Glauber dynamics of a lattice gas on the tetragonal lattice

Every site of the tetragonal lattice (each site has 4 in-plane bonds and 2 interlayer bonds) has a particle (●) or none (○). A configuration's weight has a factor 1/2 per in-plane bond with both ends occupied, 1/4 per interlayer bond with both ends occupied and 3/2 per particle. At rate 1 each site is redrawn given the rest. Bound the generator's least nonzero decay rate Δ, for all large periodic systems whose sides are multiples of 6 cells.

All bounds and ranges are rounded outwards (lower limits down, upper ones up). The percentage width comes from the printed bounds.

Dobrushin's bound. A one-site difference between two coupled copies heals at rate 1. It spreads to a neighbour no faster than its influence, the total variation by which it changes that neighbour's law. So Δ ≥ 1 − Σ influence. Throughout, outside neighbours are treated as independent, even if shared or adjacent, which only adds cases. A site's law, as one neighbour (the partner) changes, with one row for each value of its odds:
other neighbours | odds ●:○ without the partner | P(●) if the partner is ●, ○ | influence (decimals rounded up)
in-plane bond:
in-plane ●●●, interlayer ●● | 3:256 | 3/515, 3/259 | 0.0058
in-plane ●●●, interlayer ●○ | 3:64 | 3/131, 3/67 | 192/8777
in-plane ●●●, interlayer ○○ | 3:16 | 3/35, 3/19 | 48/665
in-plane ●●○, interlayer ●● | 3:128 | 3/259, 3/131 | 384/33929
in-plane ●●○, interlayer ●○ | 3:32 | 3/67, 3/35 | 96/2345
in-plane ●●○, interlayer ○○ | 3:8 | 3/19, 3/11 | 24/209
in-plane ●○○, interlayer ○○ | 3:4 | 3/11, 3/7 | 12/77
in-plane ○○○, interlayer ○○ | 3:2 | 3/7, 3/5 | 6/35
interlayer bond:
in-plane ●●●●, interlayer ● | 3:128 | 3/515, 3/131 | 0.0171
in-plane ●●●●, interlayer ○ | 3:32 | 3/131, 3/35 | 288/4585
in-plane ●●●○, interlayer ● | 3:64 | 3/259, 3/67 | 576/17353
in-plane ●●●○, interlayer ○ | 3:16 | 3/67, 3/19 | 144/1273
in-plane ●●○○, interlayer ○ | 3:8 | 3/35, 3/11 | 72/385
in-plane ●○○○, interlayer ○ | 3:4 | 3/19, 3/7 | 36/133
in-plane ○○○○, interlayer ○ | 3:2 | 3/11, 3/5 | 18/55
Here 1 − (4·6/35 + 2·18/55) is about −0.34, so it fails.

Pairs. Minus the generator is a sum H of projectors hₓ = 1 − (conditional average over site x), which commute unless adjacent, so H² ≥ H + Σ{h,h′} over bonds. Also {h,h′} ≥ −c(h + h′), with c the two sites' maximal correlation given the rest. The largest distinct values:
bond | their odds without each other | joint weights | c²
in-plane | 3:2, 3:2 | [[9,12], [12,8]] | 72²/(21·20·21·20) = 36/1225
interlayer | 3:2, 3:2 | [[9,24], [24,16]] | 432²/(33·40·33·40) = 324/3025
So the largest c on each bond equals the largest influence, and this gains nothing on Dobrushin.

The coefficient of h may depend on the other sites, which h leaves alone. An exact check shows {h,h′} + ah + a′h′ ≥ 0 with these a, listed by the site's odds without its partner, for partner ●, ○:
interlayer bond: 3:128 → −0.1785, 0.1525; 3:32 → 0.3679, 0.0552; 3:64 → 0.3965, 0.0288; 3:16 → 0.3669, 0.0997; 3:8 → 0.4235, 0.1592; 3:4 → 0.4683, 0.2161; 3:2 → 0.4733, 0.2278
in-plane bond: 3:256 → 0.328, 0.0039; 3:64 → 0.1122, 0.0198; 3:128 → 0.0616, 0.0108; 3:16 → 0.2179, 0.0574; 3:32 → 0.1888, 0.0337; 3:8 → 0.2417, 0.0873; 3:4 → 0.2444, 0.1136; 3:2 → 0.2087, 0.1316
Over its bonds, a site's a add up, in some of the tightest cases, to 0.0552 + 0.4235 + 2·0.2179 + 2·0.0337 = 0.9819 amid in-plane ●●○○, interlayer ●○; 2·0.1592 + 2·0.0873 + 2·0.2444 = 0.9818 amid in-plane ●●○○, interlayer ○○; 0.0997 + 0.4683 + 3·0.0574 + 0.2417 = 0.9819 amid in-plane ●○○○, interlayer ●○; 2·0.2161 + 3·0.1136 + 0.2087 = 0.9817 amid in-plane ●○○○, interlayer ○○; 2·0.4235 + 4·0.0337 = 0.9818 amid in-plane ○○○○, interlayer ●●; 0.1592 + 0.4733 + 4·0.0873 = 0.9817 amid in-plane ○○○○, interlayer ●○; 2·0.2278 + 4·0.1316 = 0.982 amid in-plane ○○○○, interlayer ○○. The largest possible sum is 0.982, so Δ ≥ 0.018.

Clusters. A semidefinite program shares the products in H² among the bonds and the connected sets of k sites, so that each set's Σb{h,h′} + Σah is ≥ 0 for every boundary. Then Δ ≥ 1 − Σa, summed over the sets that contain a site.
k | shapes | boundary cases | Δ ≥ (each a constant) | Δ ≥ (each a depends on the neighbours) | unknowns in the latter | seconds
2 | 2 | 64 | fails (≈ −0.34) | 0.0183 | 30 | 0.05
3 | 3 | 792 | fails (≈ −0.23) | 0.0546 | 157 | 2
Without the positive products of non-neighbours, k = 3 gives 0.0362.

Upper bound. Δ ≤ ⟨H²⟩/⟨H⟩ for any test function. Take Σεₓuₓ, with u = 1, 0 on ●, ○ and ε alternating in sign. With dₓ = hₓuₓ, the ratio is 1 + 2Σ_bonds Re(ε*ε′)⟨dd′⟩/Σ_sites |ε|²⟨d²⟩. Each average lies between its extremes over all boundary conditions of a surrounding patch:
patch | ⟨d²⟩ | ⟨dd′⟩ in-plane | ⟨dd′⟩ interlayer | Δ ≤
12 sites (0.04 s) | 0.078 to 0.238 | 0.0071 to 0.0397 | 0.0168 to 0.0686 | 0.740
14 sites (0.06 s) | 0.078 to 0.238 | 0.0072 to 0.0391 | 0.017 to 0.0678 | 0.737
20 sites (2 s) | 0.081 to 0.232 | 0.0075 to 0.0368 | 0.0174 to 0.0636 | 0.721
Per cell, the last is 1 + (−4·0.0075 − 2·0.0174)/(0.232). So 0.0546 ≤ Δ ≤ 0.721, a width of 92% of the upper bound.